Choosing N-representability conditions beyond P, Q and G: 7 electrons in 8 orbitals of the radical [CH2]=[Ga] with its C–Ga bond stretched to 4.30 Å

The radical CH₂Ga (SMILES [CH2]=[Ga]), with its C–Ga bond stretched from 2.04 to 4.30 Å. Its heavy atoms lie in the xy plane. Bond lengths in Å: C–H3 1.10. We keep 7 electrons in 8 localized ROHF/def2-SVP orbitals of the doublet, and freeze the other 32. Filled in the mean field: 1 = σ(C–H3), 2 = sp(C), 3 = s(Ga). Half filled: 4 = p(Ga). Empty: 5 = pz(Ga), 6 = p(C), 7 = p′(Ga), 8 = σ*(C–H3).

H = Σ h_pq E_pq + ½ Σ (pq|rs)(E_pq E_rs − δ_qr E_ps), where E_pq = a_p†a_q + b_p†b_q, and a and b annihilate up and down electrons. Our bounds are for this finite model, defined by these rounded integrals, with h_pq = h_qp, (pq|rs) = (qp|rs) = (rs|pq) and all others zero. Repulsion integrals under 3 were replaced by their mean field. All energies are in millihartree.
h11 = −2579, h22 = −2288, h33 = −1591, h44 = −1230, h55 = −1248, h66 = −2201, h77 = −1292, h88 = −1720, h12 = −138, h16 = 10, h17 = −3, h18 = −214, h23 = −7, h24 = −15, h26 = 21, h27 = 52, h28 = −48, h34 = 29, h36 = 7, h37 = −87, h46 = −50, h47 = 16, h58 = −2, h67 = 11, h78 = 9
(11|11) = 705, (11|22) = 424, (11|33) = 112, (11|44) = 111, (11|55) = 110, (11|66) = 491, (11|77) = 119, (11|88) = 633, (22|22) = 623, (22|33) = 134, (22|44) = 130, (22|55) = 129, (22|66) = 532, (22|77) = 146, (22|88) = 440, (33|33) = 367, (33|44) = 305, (33|55) = 323, (33|66) = 123, (33|77) = 323, (33|88) = 113, (44|44) = 290, (44|55) = 268, (44|66) = 122, (44|77) = 268, (44|88) = 111, (55|55) = 317, (55|66) = 120, (55|77) = 281, (55|88) = 110, (66|66) = 608, (66|77) = 132, (66|88) = 486, (77|77) = 317, (77|88) = 120, (88|88) = 623
(12|12) = 22, (16|16) = 39, (18|18) = 152, (26|26) = 68, (27|27) = 3, (28|28) = 33, (34|34) = 62, (35|35) = 69, (37|37) = 69, (45|45) = 17, (47|47) = 17, (57|57) = 18, (68|68) = 28
(11|12) = 11, (11|17) = 3, (11|18) = 3, (11|24) = 4, (11|27) = −21, (11|28) = 44, (11|34) = −7, (11|36) = −3, (11|37) = 17, (11|46) = 17, (11|47) = −4, (22|12) = 24, (22|18) = 105, (22|24) = 7, (22|27) = −32, (22|28) = −15, (22|34) = −7, (22|36) = −4, (22|37) = 26, (22|46) = 19, (22|47) = −4, (33|16) = −3, (33|18) = 7, (33|26) = −7, (33|27) = 8, (33|28) = −3, (33|36) = 4, (33|46) = −11, (44|16) = −3, (44|18) = 6, (44|26) = −7, (44|27) = 6, (44|36) = 3, (44|46) = −10, (55|16) = −3, (55|18) = 6, (55|26) = −6, (55|27) = 6, (55|28) = −3, (55|36) = 3, (55|46) = −9, (66|12) = 19, (66|18) = 116, (66|24) = 6, (66|27) = −27, (66|34) = −8, (66|36) = −4, (66|37) = 21, (66|46) = 22, (66|47) = −5, (77|16) = −3, (77|18) = 9, (77|26) = −8, (77|27) = 8, (77|28) = −4, (77|36) = 3, (77|46) = −8, (88|12) = 5, (88|17) = 3, (88|18) = −5, (88|24) = 5, (88|27) = −22, (88|28) = 31, (88|34) = −7, (88|36) = −3, (88|37) = 18, (88|46) = 17, (88|47) = −4
(12|18) = 18, (12|28) = 18, (16|26) = 27, (16|68) = 29, (18|27) = −8, (18|28) = −14, (18|37) = 3, (18|46) = 4, (24|26) = 4, (26|67) = −4, (26|68) = 20, (34|36) = −4

How cheaply can we bound the energy E of the lowest doublet to within 2? The variational 2-RDM (two-electron reduced density matrix) lower bound, or bootstrap, is a semidefinite program. Its unknowns are the one- and two-body moments (expectation values), and it minimizes ⟨H⟩ under conditions that the true state meets. The moments that it finds, the minimizer, need not be those of any state. They can be taken real, and averaged over spin rotations. For an open shell, averaging over rotations makes the program smaller but the bound weaker. We start with the sum rules ⟨N⟩ = 7, ⟨E_pq N⟩ = 7⟨E_pq⟩ and ⟨S²⟩ = ¾, and with ⟨O†O⟩ ≥ 0 for every O that removes two electrons (the P condition), adds two (Q) or moves one (G). At each step we try further conditions, going on to larger ones, up to a limit, if none gains much. We shortlist them by their results, and from that list keep the cheapest that meets the target, or else the cheapest that gains at least half as much as the best.

For orbital 1, say, α1 = a1†a1, β1 = b1†b1, α1′ = 1 − α1, n1 = E11, m1 = 2 − n1, q1 = n1 − 1, S1 is its spin, and z1, s1 and d1 project on zero, single and double occupation. A configuration lists the number of electrons in each orbital. The upper bound comes from a truncated configuration-interaction (CI) trial state, here CI with at most one singly occupied orbital, at −8828.91. Its main configurations, with their weights rounded down, are 22210000 93.1%, 20210200 3.4%, 22012000 1.1%, 22010020 1.1%, 02210002 0.73%, 02210200 0.08%. We build several such states with the help of full CI, which is affordable here, and pick one with a small error. Full CI also guides the search, by showing how much is left to gain. Numbers are computed in floating point unless they are called proved. Proved bounds are rounded outwards. Unproved energies and gains can be off by 1 in their last digit, as we round them so that they add up. Working uses the printed numbers, an expectation value given without working uses the unrounded moments, and a 0 may be a small number rounded.

Step 1. P, Q and G give −8846.36, which leaves a gap of 17.45. We show a few of the moments, rounded, in units of 10⁻³. We mostly pick ones that differ a lot from the trial state's, or that a test below depends on.
moment | meaning | trial state | minimizer
d6 | p(C) doubly occupied | 37 | 16
n6 | electrons in p(C) | 74 | 583
s4 | p(Ga) singly occupied | 1000 | 640
z3 | s(Ga) empty | 24 | 42
m2n6 | holes in sp(C) times electrons in p(C) | 145 | 516
S3·S4 | spin correlation of s(Ga) and p(Ga) | 0 | 19
E21 | an electron from σ(C–H3) to sp(C) | 0 | 99
Against the trial state, the minimizer changes the terms of H that move no electrons by +32.1. Among the others, it saves most on moving an electron from σ(C–H3) to sp(C) (−16.5), then an electron from σ(C–H3) to σ*(C–H3) (−8.6), then an electron from sp(C) to p′(Ga) (−7.9).

Erdahl's T1 condition is ⟨O†O + OO†⟩ ≥ 0 for any sum O of products of three annihilators. The three-body terms cancel. T2 is like T1, but for products of a creator followed by two annihilators. The negative eigenvalues of the whole T1 matrix, over spin orbitals, add up to −813 in those units, with most weight on products of the orbitals 266 (8%), 347 (8%), 246 (7%) and 227 (6%). Those of T2 add up to −2701, led by 7†66 (3%), 3†34 (3%), 3†36 (3%) and 2†35 (3%).

To find the numbered tests, we scan thousands of simple inequalities at the minimizer, and pick a few that it breaks, favouring short ones with a large estimated gain. For contrast, we sometimes add one that it meets.

(1) X = n6 − m2, the electrons in sp(C) and p(C) less 2, takes integer values, so X² ≥ X.
⟨X⟩ = ⟨n6 − m2⟩ = 583 − 446 = 137
⟨X²⟩ = ⟨m2 + n6 + 2 z2 + 2 d6 − 2 m2n6⟩ = 446 + 583 + 2(25) + 2(16) − 2(516) = 79
⟨½X(X − 1)⟩ = ½(79) − ½(137) = −29, which is impossible. The trial state gives 1.8.

(2) The spin of p(Ga) can couple to s(Ga) only while that holds one electron, and S3·S4 is −¾ in a singlet and ¼ in a triplet. So S3·S4 ≤ ¼ s3.
⟨¼ s3 − S3·S4⟩ = ¼(2) − 19 = −18.5, which is impossible. The trial state gives 0.

T2′ extends T2 by letting each of its two squares add its own single annihilators, on any of the same orbitals, to O. Braces limit O to some orbitals. Three sets in braces give the orbitals for each of O's three factors. Doublet or quartet limits O to that spin. We can ask that a few orbitals have a positive reduced density matrix, with only the electron numbers and spins that the other orbitals can complete. Its higher moments are new unknowns, shared with any other condition on those orbitals.
A condition's cost is its number of Lagrange multipliers: one for an equation or inequality, and r(r + 1)/2 for each spin block with r rows, which makes 6304 for P, Q and G. Its least eigenvalue is that of its matrix at the current minimizer, in the moments' units, with a row for each distinct product of operators. Its gain is the rise in the bound when we add it and solve again. A density matrix has a row for each allowed state. Higher moments are chosen to make the least eigenvalue as large as possible, even where kept conditions share them.
To search for good orbitals for a type of condition, we estimate the gains of many choices, solve with up to three of the most promising, and list the best. Other candidates may just take the orbitals of a numbered test. In all we solve with 12 conditions, and list 9.
condition | cost | least eigenvalue | gain
(2) alone | 1 | – | 1.31
density matrix of {2,6} | 15 | −4.6 | 1.14
density matrix of {3,4} | 15 | −9.1 | 1.41
T2 on {3}†{3}{4,6,7} | 27 | −24 | 1.83
(1) for every choice of orbitals | 28 | – | 0.92
density matrices of {1,3,4}, {2,3,4}, {3,4,7} and {3,4,8} | 420 | −2.3 | 2.29
doublet T1 on {3,6}{2,4,6}{5,6,7} | 435 | −29 | 3.20
T2′ on {3,4,7} | 606 | −26 | 1.88
quartet T1 on {1,2,3,4,6,7,8} | 630 | −6.2 | 0.61
We keep T2 on {3}†{3}{4,6,7}, and the gap falls to 15.62.

Step 2.
moment | meaning | trial state | minimizer
d8 | σ*(C–H3) doubly occupied | 8 | 14
s4 | p(Ga) singly occupied | 1000 | 519
m2n6 | holes in sp(C) times electrons in p(C) | 145 | 515
S3·S5 | spin correlation of s(Ga) and pz(Ga) | 0 | 13
E21 | an electron from σ(C–H3) to sp(C) | 0 | 99

The negative eigenvalues of T1 add up to −733, led by 246 (9%), 266 (9%), 357 (8%) and 168 (6%). Those of T2 add up to −2408, led by 2†35 (4%), 7†66 (3%), 2†18 (3%) and 7†46 (3%).

(3) X = α6 + β6 − β2′ takes integer values, so X(X − 1) ≥ 0.
⟨½X(X − 1)⟩ = ⟨β2′ − β2′α6 − β2′β6 + α6β6⟩ = 222 − 159 − 99 + 16 = −20, which is impossible. The trial state gives 1.1.

(4) The spin of σ*(C–H3) can't pair fully with sp(C) and p(C) at once. They have spin j ≤ 1, and its product with a spin ½ is at least −(j + 1)/2. So S8·(S2 + S6) ≥ −s8.
⟨s8 + S2·S8 + S6·S8⟩ = 1 + (−2) + (−4) = −5, which is impossible. The trial state gives 0.

(5) W = S3·S6 − 3 S3·S5 vanishes unless s(Ga) has an unpaired electron. If only orbital 6 has one too, W ≥ −¾, and if only 5 has, W ≥ −¾. If both have, W is −½ in the quartet and ½ ± ½√13 in the doublets. So, rounding down, W ≥ −(11/8) s3.
⟨(11/8) s3 + S3·S6 − 3 S3·S5⟩ = (11/8)(2) + (−1) − 3(13) ≈ −37, which is impossible. The trial state gives 0.

We solve with 16 conditions, and list 12.
condition | cost | least eigenvalue | gain
(5) alone | 1 | – | 0.38
(4) alone | 1 | – | 0.08
density matrix of {2,6} | 15 | −4.7 | 1.15
(3) for every choice of orbitals | 56 | – | 1.14
T2′ on {3,5} | 81 | −18 | 0.39
(4) for every choice of orbitals | 168 | – | 0.15
quartet T1 on {1,2,3,6,7,8} | 210 | −5.7 | 0.60
density matrices of {1,2,8}, {2,3,5} and {3,4,5} | 315 | −1.5 | 4.48
(5) for every choice of orbitals | 336 | – | 0.46
T2 on {1,6,8}†{1,6}{2,8} | 378 | −3.5 | 1.37
doublet T1 on {3,6}{2,4,6}{5,6,7} | 435 | −29 | 2.03
doublet T1 on {2,3,6}{2,4,8}{5,6,7} | 1176 | −39 | 3.16
We keep the density matrices of {1,2,8}, {2,3,5} and {3,4,5}, and the gap falls to 11.14.

Step 3. The unit is now 10⁻⁴.
moment | meaning | trial state | minimizer
d6 | p(C) doubly occupied | 370 | 113
n6 | electrons in p(C) | 743 | 6847
s4 | p(Ga) singly occupied | 9997 | 5382
n6n7 | electrons in p(C) times electrons in p′(Ga) | 18 | 3970
E21 | an electron from σ(C–H3) to sp(C) | 0 | 1240

The negative eigenvalues of T1 add up to −7134, led by 266 (9%), 347 (8%), 246 (7%) and 267 (5%). Those of T2 add up to −22116, led by 7†66 (4%), 3†37 (3%), 3†34 (3%) and 7†27 (3%).

(6) An orbital that is empty or doubly occupied acts as a spin ½ (Anderson's pseudospin), which adding a pair flips. W = ¼[(n6 − 1)(n7 − 1) + (E67² + E76²)] is a product of the pseudospins of p(C) and p′(Ga). It is ¼ or −¾ if neither is singly occupied, and otherwise 0. So W ≤ ¼(1 − s6).
⟨¼(1 − s6) − W⟩ = ⟨¼ n7 + ½ d6 − ¼ n6n7 − ½ E76²⟩ = ¼(3643) + ½(113) − ¼(3970) − ½(82) ≈ −66, which is impossible. The trial state gives 237.

We solve with 11 conditions, and list 7.
condition | cost | least eigenvalue | gain
density matrix of {6,7} | 15 | −57 | 0.08
(6) for every choice of orbitals | 56 | – | 0.03
density matrices of {1,6,8}, {2,3,7}, {2,6,7} and {6,7,8} | 420 | −36 | 3.38
T2′ on {1,6,8} | 606 | −22 | 0.67
quartet T1 on {1,2,3,4,6,7,8} | 630 | −103 | 0.49
T2 on {2,4,6,7}†{2,6}{2,4,6,7} | 1386 | −512 | 0.69
doublet T1 on {1,2,8}{2,4,6,7}{2,4,6,8} | 1431 | −428 | 4.49
We keep the density matrices of {1,6,8}, {2,3,7}, {2,6,7} and {6,7,8}, and the gap falls to 7.76.

Step 4.
moment | meaning | trial state | minimizer
n6 | electrons in p(C) | 743 | 6825
m3n7 | holes in s(Ga) times electrons in p′(Ga) | 479 | 702
q4n7 | excess electrons in p(Ga) times electrons in p′(Ga) | 0 | −1946
S4·S6 | spin correlation of p(Ga) and p(C) | 0 | −3379
E21 | an electron from σ(C–H3) to sp(C) | 0 | 1395
Against the trial state, the minimizer changes the terms of H that move no electrons by +33.4. Among the others, it saves most on moving an electron from σ(C–H3) to sp(C) (−23.8), then an electron from p(Ga) to p(C) (−7.9).

The negative eigenvalues of T1 add up to −6860, led by 246 (16%), 347 (7%), 168 (6%) and 345 (5%). Those of T2 add up to −20042, led by 4†26 (4%), 3†34 (4%), 6†26 (3%) and 7†27 (3%).

(7) X = β4 + β5 + α7 − α3′ takes integer values, so X(X − 1) ≥ 0.
⟨½X(X − 1)⟩ = ⟨α3′ − α3′β4 − α3′β5 − α3′α7 + β4β5 + β4α7 + β5α7⟩ = 324 − 181 − 153 − 177 + 51 + 54 + 21 = −61, which is impossible. The trial state gives 0.

We solve with 12 conditions, and list 8.
condition | cost | least eigenvalue | gain
(7) alone | 1 | – | 0.51
quartet T1 on {1,2,4,6,7,8} | 210 | −80 | 0.57
density matrices of {2,4,6}, {2,6,8} and {3,4,6} | 315 | −36 | 2.04
doublet T1 on {2,6}{1,2,8}{1,4,6,8} | 435 | −414 | 2.03
T2′ on {2,6,8} | 606 | −27 | 0.11
density matrix of {3,4,5,7} | 944 | −1.5 | 1.20
doublet T1 on {1,2,8}{2,4,6,7}{2,4,6,8} | 1431 | −536 | 3.10
T2 on {1,2,3,4,6,7}†{1,2}{6,8} | 1476 | −328 | 0.52
We keep the density matrices of {2,4,6}, {2,6,8} and {3,4,6}, and the gap falls to 5.72.

Step 5.
moment | meaning | trial state | minimizer
m2 | holes in sp(C) | 733 | 5186
n6 | electrons in p(C) | 743 | 5871
E21 | an electron from σ(C–H3) to sp(C) | 0 | 1172
E72 | an electron from sp(C) to p′(Ga) | 0 | 1144
E72m1 | an electron from sp(C) to p′(Ga), times holes in σ(C–H3) | 0 | 127

The negative eigenvalues of T1 add up to −4531, led by 347 (10%), 357 (9%), 246 (7%) and 128 (7%). Those of T2 add up to −16746, led by 3†34 (3%), 3†37 (3%), 3†23 (3%) and 7†26 (3%).

(8) This tests the amplitude for moving an electron from σ(C–H3) to sp(C) with the T2 operators u = b2†a1a8, v = b7†a1a8 and w = b2†a2a8, writing (u,v) for ⟨u†v + vu†⟩.
(u,u) = ⟨α1β2′α8 + α1′β2α8′⟩ = ⟨α1′ − α1′β2′ − α1′α8 + β2′α8⟩ = 269 − 46 − 104 + 42 = 161
(v,v) = ⟨α1β7′α8 + α1′β7α8′⟩ = ⟨α8 + α1′β7 − α1′α8 − β7α8⟩ = 119 + 48 − 104 − 54 = 9
(w,w) = ⟨α2β2′α8 + α2′β2α8′⟩ = ⟨α2′ − α2′β2′ − α2′α8 + β2′α8⟩ = 2593 − 171 − 44 + 42 = 2420
(u,v) = ⟨b7†b2α1′ − b7†b2α8⟩ = 12 − (−33) = 45
(u,w) = ⟨−a2†a1 + a2†a1β2′ + a2†a1α8⟩ = −586 + (−5) + 10 = −581
(v,w) = ⟨−a2†b7†b2a1⟩ = 84
For O = 4u − 4v + w, (O,O) = 16(161) + 16(9) + 2420 − 32(45) + 8(−581) − 8(84) = −1620, which is impossible. The trial state gives 220.

We solve with 12 conditions, and list 8.
condition | cost | least eigenvalue | gain
(8) with any coefficients | 6 | −50 | 0.13
T2′ on {5,7} | 81 | −22 | 0.01
quartet T1 on {1,2,4,6,7,8} | 210 | −62 | 0.59
density matrices of {2,3,4}, {2,3,6}, {2,5,7} and {2,7,8} | 420 | −6.0 | 0.21
density matrix of {1,2,7,8} | 944 | −1.5 | 0.98
T2 on {1,2,3,4,6,7}†{1,8}{2,8} | 1074 | −77 | 0.46
doublet T1 on {1,2,8}{2,4,6,7}{2,4,6,8} | 1431 | −124 | 1.45
doublet T1 on {1,6,7}{1,2,4,6}{1,2,7,8} | 1485 | −113 | 1.65
We keep the density matrix of {1,2,7,8}, and the gap falls to 4.74.

Step 6.
moment | meaning | trial state | minimizer
m2 | holes in sp(C) | 733 | 5252
n6 | electrons in p(C) | 743 | 5826
m3n7 | holes in s(Ga) times electrons in p′(Ga) | 479 | 745
q4n7 | excess electrons in p(Ga) times electrons in p′(Ga) | 0 | −1697
E21 | an electron from σ(C–H3) to sp(C) | 0 | 1178

The negative eigenvalues of T1 add up to −4342, led by 347 (10%), 246 (10%), 357 (8%) and 168 (6%). Those of T2 add up to −15373, led by 3†34 (4%), 3†37 (3%), 3†23 (3%) and 7†27 (3%).

(9) X = α4 + α5 + β7 − α3′ takes integer values, so X(X − 1) ≥ 0.
⟨½X(X − 1)⟩ = ⟨α3′ − α3′α4 − α3′α5 − α3′β7 + α4α5 + α4β7 + α5β7⟩ = 307 − 146 − 152 − 185 + 51 + 64 + 21 = −40, which is impossible. The trial state gives 0.

We solve with 19 conditions, and list 12.
condition | cost | least eigenvalue | gain
(9) alone | 1 | – | 0.26
density matrices of {2,5,7}, {3,4,7}, {3,6,7} and {4,5,7} | 420 | −3.8 | 0.35
T2′ on {3,6,7} | 606 | −20 | 0.03
quartet T1 on {1,2,3,4,6,7,8} | 630 | −150 | 0.32
density matrix of {3,4,5,7} | 944 | −1.5 | 1.03
T2 on {3,7}†{2,3,6}{2,4,6,7} | 991 | −87 | 0.21
doublet T1 on {4,6,7}{1,2,6,8}{2,4,6,8} | 1431 | −185 | 0.88
doublet T1 on {1,6,7}{1,2,4,6}{1,2,7,8} | 1485 | −133 | 1.02
density matrices of {1,2,6,8} and {2,4,6,7} | 1888 | −7.3 | 1.95
T1 on {1,2,4,6,7,8} | 2695 | −207 | 1.34
doublet T1 on {4,6,8}{1,2,3,4}{1,2,3,6,7} | 3081 | −222 | 1.13
quartet T2 on {3,4,6,7}†{1,3,4,6,7,8}{2,3,4,6,7,8} | 3570 | −327 | 0.47
We keep the density matrix of {3,4,5,7}, and the gap falls to 3.71.

Step 7.
moment | meaning | trial state | minimizer
n6 | electrons in p(C) | 743 | 5649
S4·S6 | spin correlation of p(Ga) and p(C) | 0 | −2400
E21 | an electron from σ(C–H3) to sp(C) | 0 | 1163
E64 | an electron from p(Ga) to p(C) | −2 | 1216
E64m1 | an electron from p(Ga) to p(C), times holes in σ(C–H3) | 0 | 203
Against the trial state, the minimizer changes the terms of H that move no electrons by +23.2. Among the others, it saves most on moving an electron from σ(C–H3) to sp(C) (−19.8).

The negative eigenvalues of T1 add up to −4259, led by 246 (8%), 356 (7%), 168 (6%) and 367 (5%). Those of T2 add up to −15440, led by 4†26 (4%), 5†38 (3%), 3†34 (3%) and 4†18 (2%).

(10) Let F be the part of H on pz(Ga) and σ*(C–H3), with the mean field of electrons outside (2 in orbital 1, 2 in orbital 2, 2 in orbital 3, 1 in orbital 4), which makes h55 = 66.5, h88 = 578 and h58 = −2.
Diagonalizing it for each number of electrons and spin that can occur there, and rounding down to eighths, shows that F is at least: (0, 0) 0, (1, ½) 66.375, (2, 0) 449.875, (2, 1) 754.5, (3, ½) 1247.875, (4, 0) 2669.
With X = n5 + n8 and T = S5 + S8, it follows that F ≥ L = −0.125 − 217 X + 221 X² − 121 T². This is a subsystem constraint.
As plain numbers, the minimizer has ⟨F⟩ = 27.44, ⟨X⟩ = 0.05, ⟨X²⟩ = 0.1502 and ⟨T²⟩ = 0.0061, so ⟨F − L⟩ = 27.44 + 0.125 + 217(0.05) − 221(0.1502) + 121(0.0061) ≈ 5.96, so it holds. The trial state gives 10.8.

(11) This tests the amplitude for moving an electron from p(Ga) to p(C) with the T2 operators u = b4†a1b8, v = b6†a1b8 and w = b4†a2b8.
(u,u) = ⟨α1β4′β8 + α1′β4β8′⟩ = ⟨β8 + α1′β4 − α1′β8 − β4β8⟩ = 110 + 103 − 97 − 70 = 46
(v,v) = ⟨α1β6′β8 + α1′β6β8′⟩ = ⟨β8 + α1′β6 − α1′β8 − β6β8⟩ = 110 + 134 − 97 − 30 = 117
(w,w) = ⟨α2β4′β8 + α2′β4β8′⟩ = ⟨β8 + α2′β4 − α2′β8 − β4β8⟩ = 110 + 524 − 36 − 70 = 528
(u,v) = ⟨b6†b4α1′ − b6†b4β8⟩ = 58 − (−37) = 95
(u,w) = ⟨−a2†a1β4 + a2†a1β8⟩ = −170 + 11 = −159
(v,w) = ⟨−a2†b6†b4a1⟩ = −83
For O = 5u − 3v + w, (O,O) = 25(46) + 9(117) + 528 − 30(95) + 10(−159) − 6(−83) = −1211, which is impossible. The trial state gives 457.

We solve with 9 conditions, and list 7.
condition | cost | least eigenvalue | gain
(11) with any coefficients | 6 | −36 | 0.03
density matrix of {5,8} | 15 | −3.2 | 0.00
T2 on {4,6}†{8}{1,2} | 46 | −40 | 0.06
T2 on {2,4,6,8}†{8}{1,2,4,6,8} | 802 | −70 | 0.16
density matrices of {1,2,6,8} and {2,4,6,7} | 1888 | −6.6 | 1.73
T2′ on {1,2,6,8} | 2928 | −16 | 0.36
doublet T1 on {1,2,3}{2,4,6,7}{4,5,7,8} | 3240 | −135 | 0.37
We keep the density matrices of {1,2,6,8} and {2,4,6,7}, and the gap falls to 1.98.

These seven additions cost 4853, and meet the target. Leaving out each addition in turn would lose 0.00, 0.00, 0.19, 0.20, 0.36, 0.81 and 1.73. So the density matrices of {1,2,8}, {2,3,5} and {3,4,5}, the costliest that the target can spare, could now be dropped, which would save 315 and leave a gap of 1.98. For comparison, P, Q and G would leave 5.60 with all of T1 at a cost of 15792, or 4.50 with all of T2′ at a cost of 164856.

For the member of the multiplet with Sz = S, which S₊ annihilates, instead of the average over rotations, P, Q and G alone would cost 18200 and leave an energy gap of 14.14.

For the conditions that we kept, the Lagrange multipliers write H as a constant plus terms with nonnegative expectation values (a sum-of-squares certificate, too long to print). Rounding them and the trial state, checking in exact arithmetic and rounding the result outwards proves −8830.89 ≤ E ≤ −8828.90.
Evaluating the certificate in the trial state shows where the remaining gap is, rounded so as to add up: 0.05 in P, 0.15 in Q, 0.78 in G, 0.01 in the density matrices of {1,2,8}, {2,3,5} and {3,4,5}, 0.07 in the density matrices of {1,6,8}, {2,3,7}, {2,6,7} and {6,7,8}, 0.02 in the density matrices of {2,4,6}, {2,6,8} and {3,4,6}, 0.55 in the density matrix of {1,2,7,8}, 0.01 in the density matrix of {3,4,5,7} and 0.34 in the density matrices of {1,2,6,8} and {2,4,6,7}. The other condition has under 0.01. Full CI gives −8830.04, so 1.13 of the gap is the trial state's own error.